A lower bound worked in full for HAsO with As–O at 2.4 Å, (4e, 4o)

The model geometry is Cs, with these bond lengths in Å: As–O 1.63; As–H 1.57. Angle: H–As–O 102°. From there As–O is set to 2.4 Å, the pieces moving rigidly. H is the Coulomb Hamiltonian of 4 electrons in the 4 natural orbitals of a ¹A′ CASSCF/cc-pVDZ solution, with 19 inner orbitals (15 a′, 4 a″) kept full.

Orbitals (Cs labels; main atomic weights):
1 (a′): σ(As–O); O 2p 61%, As 4p 38%
2 (a″): π(As–O); O 2p 53%, As 4p 47%
3 (a″): π*(As–O); As 4p 53%, O 2p 47%
4 (a′): σ*(As–O); As 4p 59%, O 2p 37%

With E_pq = Σ_σ a†_pσ a_qσ, and leaving out the constant energy of the nuclei and inner orbitals, H = Σ h_pq E_pq + ½ Σ (pq|rs)(E_pq E_rs − δ_qr E_ps). The integrals below, rounded to whole millihartrees (mEh), define this finite model, whose lower bounds say nothing about the continuum. Those not related to them by permutation symmetry are zero.
h₁₁ = −1676, h₂₂ = −1522, h₃₃ = −1447, h₄₄ = −1407, h₁₄ = 339, h₂₃ = 381
(11|11) = 475, (22|22) = 407, (33|33) = 408, (44|44) = 445, (11|22) = 402, (11|33) = 396, (11|44) = 447, (22|33) = 406, (22|44) = 390, (33|44) = 390
(12|12) = 19, (13|13) = 15, (14|14) = 182, (23|23) = 201, (24|24) = 17, (34|34) = 19
(11|14) = −133, (11|23) = −130, (12|13) = −7, (12|24) = −4, (12|34) = 17, (13|24) = 14, (13|34) = −5, (14|22) = −96, (14|23) = 160, (14|33) = −88, (14|44) = −94, (22|23) = −115, (23|33) = −101, (23|44) = −91, (24|34) = −2

Enclose its lowest singlet energy E by a trial state and a certificate short enough to check.

Energy bounds are rounded outwards (lower ones down, upper ones up), and floors on eigenvalues and the certificate's constant are rounded down. Gaps come from the printed energies.

The determinant Φ with occupations |2200⟩ has E₀ = 2h₁₁ + 2h₂₂ + (11|11) + (22|22) + 4(11|22) − 2(12|12) = −3944. These orthogonal functions have its spin:
E₃₂²Φ/2, with coupling to Φ (23|23) = 201, lies −2h₂₂ + 2h₃₃ − (22|22) + (33|33) − 4(11|22) + 4(11|33) + 2(12|12) − 2(13|13) = 135 above it
E₄₁²Φ/2, with coupling to Φ (14|14) = 182, lies −2h₁₁ + 2h₄₄ − (11|11) + (44|44) − 4(11|22) + 4(22|44) + 2(12|12) − 2(24|24) = 464 above it
E₃₁²E₄₂²Φ/4, with coupling to Φ 0
E₃₂E₄₁Φ, with squared norm 4 and coupling to Φ −2(13|24) + 4(14|23) = 612
On Φ and these, H − E₀ has the lower triangle [0; 201, 135; 182, 0, 464; 0, 182, 201, 611; 612, 606, 606, 612, 2684]. The coefficients 1, −0.6, −0.29, 0.25, −0.07 give E ≤ −3944 − 323.1359/1.5262 ≤ −4155.72. Full CI, which is numerically exact, gives E ≤ −4166.734, so the correlation energy E₀ − E is 222.734 mEh.

On 4 electrons, H is a sum over pairs of K = (h + h′)/3 + v, where h and h′ act on the pair's two electrons and v is their repulsion. A singlet has on average 3 singlet and 3 triplet pairs. Each costs at least K's lowest eigenvalue for its spin (the D condition). The normalized pair 11 has 2×(−1676)/3 + 475 = −642.3, and 12 has (−1676 − 1522)/3 + 402 ± 19. Here are K's blocks, as rounded lower triangles, each with a floor on its eigenvalues that was proved by exact elimination.
Singlet 11, 14, 22, 23, 33, 44: [−642.3; −28.3, −398.7; 19.0, −5.7, −607.7; −9.9, 31.0, 17.0, −382.7; 15.0, −7.1, 201.0, 36.8, −556.7; 182.0, 26.9, 17.0, −2.8, 19.0, −493.0] ≥ −785.9
Singlet 12, 13, 24, 34: [−645.0; −10.0, −630.0; 13.0, 177.0, −569.3; 174.0, 20.0, 34.0, −542.3] ≥ −787.1
Triplet 12, 13, 24, 34: [−683.0; 4.0, −660.0; −21.0, −143.0, −603.3; −146.0, −30.0, 38.0, −580.3] ≥ −791.4
Triplet 14, 23: [−762.7; 3.0, −784.7] ≥ −785.2
So E ≥ −3×787.1 − 3×791.4 = −4735.5, a gap of 255% of the correlation energy.

Holes give the Q condition. The full shell has the Fock elements F₁₁ = −1676 + 475 + 2×402 − 19 + 2×396 − 15 + 2×447 − 182 = 1073, F₂₂ = −1522 + 407 + 2×402 − 19 + 2×406 − 201 + 2×390 − 17 = 1044, F₃₃ = −1447 + 408 + 2×396 − 15 + 2×406 − 201 + 2×390 − 19 = 1110, F₄₄ = −1407 + 445 + 2×447 − 182 + 2×390 − 17 + 2×390 − 19 = 1274, F₁₄ = −247 and F₂₃ = −268, and the energy tr(h + F) = −1551. Its 4 holes have −F for h and the same repulsion, and form 3 singlet and 3 triplet pairs.
Singlet 11, 14, 22, 23, 33, 44: [−240.3; −71.7, −153.3; 19.0, −5.7, −289.0; −9.9, 31.0, −36.3, −111.0; 15.0, −7.1, 201.0, −16.5, −332.0; 182.0, −16.5, 17.0, −2.8, 19.0, −404.3] ≥ −524.8
Singlet 12, 13, 24, 34: [−284.7; −47.7, −316.7; −17.7, 177.0, −365.7; 174.0, −10.7, −3.7, −385.7] ≥ −526.8
Triplet 12, 13, 24, 34: [−322.7; −33.7, −346.7; 9.7, −143.0, −399.7; −146.0, 0.7, 0.3, −423.7] ≥ −533.1
Triplet 14, 23: [−517.3; 3.0, −513.0] ≥ −518.9
So E ≥ −1551 − 3×526.8 − 3×533.1 = −4730.7, a gap of 253%.

Subtracting squares first does better. Let γ_pq = ⟨E_pq⟩ and Γ_pq,rs = Σ_στ ⟨a†_pσ a†_qτ a_sτ a_rσ⟩ = Γ_qp,sr = Γ_rs,pq in a real state, so that ⟨H⟩ = Σ h_pq γ_pq + ½ Σ (pr|qs) Γ_pq,rs. ‖B‖² is ⟨B†B⟩ summed over any spin components, and P†_pq = a†_p↑a†_q↓ + a†_q↑a†_p↓ (one term if p = q).
s₁ = ‖E₁₄ + 0.68E₂₃ + 0.61E₃₂ + 0.45E₄₁‖² = 0.2025γ₁₁ + 0.3721γ₂₂ + 0.4624γ₃₃ + γ₄₄ + 1.2025Γ₁₄,₄₁ + 0.8345Γ₂₃,₃₂ + 0.9Γ₁₁,₄₄ + 1.832Γ₁₂,₄₃ + 1.909Γ₁₃,₄₂ + 0.8296Γ₂₂,₃₃
s₂ = ‖E₁₂ + 0.59E₄₃ + 0.52E₂₁‖² = 0.2704γ₁₁ + γ₂₂ + 0.3481γ₃₃ + 1.2704Γ₁₂,₂₁ + 0.3481Γ₃₄,₄₃ + 1.04Γ₁₁,₂₂ + 1.18Γ₁₃,₂₄ + 0.6136Γ₁₄,₂₃
s₃ = ‖P†₁₃ − 0.51P†₁₂ + 0.43P†₂₄ − 0.23P†₃₄‖² = 2.9958 − 1.2601γ₁₁ − 0.445γ₂₂ − 1.0529γ₃₃ − 0.2378γ₄₄ + 0.8986γ₁₄ + 1.2178γ₂₃ + 0.2601Γ₁₂,₁₂ + 0.2601Γ₁₂,₂₁ + Γ₁₃,₁₃ + Γ₁₃,₃₁ + 0.1849Γ₂₄,₂₄ + 0.1849Γ₂₄,₄₂ + 0.0529Γ₃₄,₃₄ + 0.0529Γ₃₄,₄₃ − 1.02Γ₁₂,₁₃ − 0.4386Γ₁₂,₂₄ − 1.02Γ₁₂,₃₁ + 0.2346Γ₁₂,₃₄ − 0.4386Γ₁₂,₄₂ + 0.2346Γ₁₂,₄₃ + 0.86Γ₁₃,₂₄ − 0.46Γ₁₃,₃₄ + 0.86Γ₁₃,₄₂ − 0.46Γ₁₃,₄₃ − 0.1978Γ₂₄,₃₄ − 0.1978Γ₂₄,₄₃
s₄ = ‖P†₁₁ − 0.59P†₁₄ + 0.29P†₄₄ − 0.13P†₂₃‖² = 1.8141 − 1.3481γ₁₁ − 0.0169γ₂₂ − 0.0169γ₃₃ − 0.4322γ₄₄ + 1.5222γ₁₄ + 0.5Γ₁₁,₁₁ + 0.3481Γ₁₄,₁₄ + 0.3481Γ₁₄,₄₁ + 0.0169Γ₂₃,₂₃ + 0.0169Γ₂₃,₃₂ + 0.04205Γ₄₄,₄₄ − 1.18Γ₁₁,₁₄ − 0.26Γ₁₁,₂₃ + 0.29Γ₁₁,₄₄ + 0.1534Γ₁₄,₂₃ + 0.1534Γ₁₄,₃₂ − 0.3422Γ₁₄,₄₄ − 0.0754Γ₂₃,₄₄
s₅ = ‖E₂₃ + 0.58E₃₂ + 0.54E₄₄ + 0.18E₄₁‖² = 0.0324γ₁₁ + 0.3364γ₂₂ + γ₃₃ + 0.2916γ₄₄ + 0.1944γ₁₄ + 0.0324Γ₁₄,₄₁ + 1.3364Γ₂₃,₃₂ + 0.2916Γ₄₄,₄₄ + 0.36Γ₁₂,₄₃ + 0.2088Γ₁₃,₄₂ + 0.1944Γ₁₄,₄₄ + 1.16Γ₂₂,₃₃ + 1.7064Γ₂₄,₃₄
s₆ = ‖P†₁₄ + 0.67P†₂₃ + 0.57P†₁₁ + 0.37P†₄₄‖² = 3.3596 − 1.3249γ₁₁ − 0.4489γ₂₂ − 0.4489γ₃₃ − 1.1369γ₄₄ − 1.88γ₁₄ + 0.16245Γ₁₁,₁₁ + Γ₁₄,₁₄ + Γ₁₄,₄₁ + 0.4489Γ₂₃,₂₃ + 0.4489Γ₂₃,₃₂ + 0.06845Γ₄₄,₄₄ + 1.14Γ₁₁,₁₄ + 0.7638Γ₁₁,₂₃ + 0.2109Γ₁₁,₄₄ + 1.34Γ₁₄,₂₃ + 1.34Γ₁₄,₃₂ + 0.74Γ₁₄,₄₄ + 0.4958Γ₂₃,₄₄

In ⟨H⟩ − 149.9s₁ − 7.6s₂ − 16s₃ − 69.8s₄ − 41s₅ − 1.4s₆, these coefficients change:
constant: −2.9958×16 − 1.8141×69.8 − 3.3596×1.4 ≥ −179.27
γ₁₁: −1676 − 0.2025×149.9 − 0.2704×7.6 + 1.2601×16 + 1.3481×69.8 − 0.0324×41 + 1.3249×1.4 ≈ −1593.62
γ₂₂: −1522 − 0.3721×149.9 − 7.6 + 0.445×16 + 0.0169×69.8 − 0.3364×41 + 0.4489×1.4 ≈ −1590.24
γ₃₃: −1447 − 0.4624×149.9 − 0.3481×7.6 + 1.0529×16 + 0.0169×69.8 − 41 + 0.4489×1.4 ≈ −1541.3
γ₄₄: −1407 − 149.9 + 0.2378×16 + 0.4322×69.8 − 0.2916×41 + 1.1369×1.4 ≈ −1533.29
γ₁₄: 678 − 0.8986×16 − 1.5222×69.8 − 0.1944×41 + 1.88×1.4 ≈ 552.03
γ₂₃: 762 − 1.2178×16 ≈ 742.52
Γ₁₁,₁₁: 237.5 − 0.5×69.8 − 0.16245×1.4 ≈ 202.37
Γ₁₂,₁₂: 402 − 0.2601×16 ≈ 397.84
Γ₁₂,₂₁: 19 − 1.2704×7.6 − 0.2601×16 ≈ 5.18
Γ₁₃,₁₃: 396 − 16 = 380
Γ₁₃,₃₁: 15 − 16 = −1
Γ₁₄,₁₄: 447 − 0.3481×69.8 − 1.4 ≈ 421.3
Γ₁₄,₄₁: 182 − 1.2025×149.9 − 0.3481×69.8 − 0.0324×41 − 1.4 ≈ −25.28
Γ₂₃,₂₃: 406 − 0.0169×69.8 − 0.4489×1.4 ≈ 404.19
Γ₂₃,₃₂: 201 − 0.8345×149.9 − 0.0169×69.8 − 1.3364×41 − 0.4489×1.4 ≈ 19.31
Γ₂₄,₂₄: 390 − 0.1849×16 ≈ 387.04
Γ₂₄,₄₂: 17 − 0.1849×16 ≈ 14.04
Γ₃₄,₃₄: 390 − 0.0529×16 ≈ 389.15
Γ₃₄,₄₃: 19 − 0.3481×7.6 − 0.0529×16 ≈ 15.51
Γ₄₄,₄₄: 222.5 − 0.04205×69.8 − 0.2916×41 − 0.06845×1.4 ≈ 207.51
Γ₁₁,₁₄: −266 + 1.18×69.8 − 1.14×1.4 ≈ −185.23
Γ₁₁,₂₂: 19 − 1.04×7.6 ≈ 11.1
Γ₁₁,₂₃: −14 + 0.26×69.8 − 0.7638×1.4 ≈ 3.08
Γ₁₁,₄₄: 182 − 0.9×149.9 − 0.29×69.8 − 0.2109×1.4 ≈ 26.55
Γ₁₂,₁₃: −260 + 1.02×16 = −243.68
Γ₁₂,₂₄: −8 + 0.4386×16 ≈ −0.98
Γ₁₂,₃₁: −14 + 1.02×16 = 2.32
Γ₁₂,₃₄: 28 − 0.2346×16 ≈ 24.25
Γ₁₂,₄₂: −192 + 0.4386×16 ≈ −184.98
Γ₁₂,₄₃: 320 − 1.832×149.9 − 0.2346×16 − 0.36×41 ≈ 26.87
Γ₁₃,₂₄: 34 − 1.18×7.6 − 0.86×16 ≈ 11.27
Γ₁₃,₃₄: −10 + 0.46×16 = −2.64
Γ₁₃,₄₂: 320 − 1.909×149.9 − 0.86×16 − 0.2088×41 ≈ 11.52
Γ₁₃,₄₃: −176 + 0.46×16 = −168.64
Γ₁₄,₂₃: 34 − 0.6136×7.6 − 0.1534×69.8 − 1.34×1.4 ≈ 16.75
Γ₁₄,₃₂: 28 − 0.1534×69.8 − 1.34×1.4 ≈ 15.42
Γ₁₄,₄₄: −188 + 0.3422×69.8 − 0.1944×41 − 0.74×1.4 ≈ −173.12
Γ₂₂,₃₃: 201 − 0.8296×149.9 − 1.16×41 ≈ 29.08
Γ₂₃,₄₄: −4 + 0.0754×69.8 − 0.4958×1.4 ≈ 0.57
Γ₂₄,₃₄: −182 + 0.1978×16 − 1.7064×41 ≈ −248.8
Γ₂₄,₄₃: −4 + 0.1978×16 ≈ −0.84
Sharing each, unrounded, among its equal moments gives new integrals, and a new K.
Singlet 11, 14, 22, 23, 33, 44: [−657.67; −0.86, −646.28; 11.10, −5.66, −653.16; 2.18, 16.09, 12.38, −620.35; 15.00, −7.07, 29.08, 32.18, −619.54; 26.55, 7.70, 17.00, 0.40, 19.00, −607.17] ≥ −671.13
Singlet 12, 13, 24, 34: [−658.27; 3.07, −665.98; −0.98, 11.40, −640.09; 25.56, 6.37, −1.06, −620.20] ≥ −671.13
Triplet 12, 13, 24, 34: [−668.63; 0.75, −663.98; −0.01, −0.12, −668.18; −1.31, −9.01, −0.23, −651.22] ≥ −668.79
Triplet 14, 23: [−595.72; 0.67, −658.97] ≥ −658.98
So E ≥ −179.27 − 3×671.13 − 3×668.79 = −4199.03, a gap of 14%, and with the short trial state −4199.03 ≤ E ≤ −4155.72.

What each square buys, with the weights optimized afresh each time:
square | E ≥ with those up to it | E ≥ with all but it
s₁ | −4293.2 | −4702
s₂ | −4280.7 | −4226.9
s₃ | −4275.0 | −4219.0
s₄ | −4272.1 | −4275.0
s₅ | −4198.8 | −4272.1
s₆ | −4198.8 | −4198.8

A semidefinite program over all squares of aa, a†a† and a†a (DQG) certifies −4174.69 (a gap of 3.6%, in 0.07 s). Adding T1 and T2′, the sums of two squares of cubic operators whose three-electron terms cancel, gives −4168.340 (a gap of 0.72%, in 0.1 s).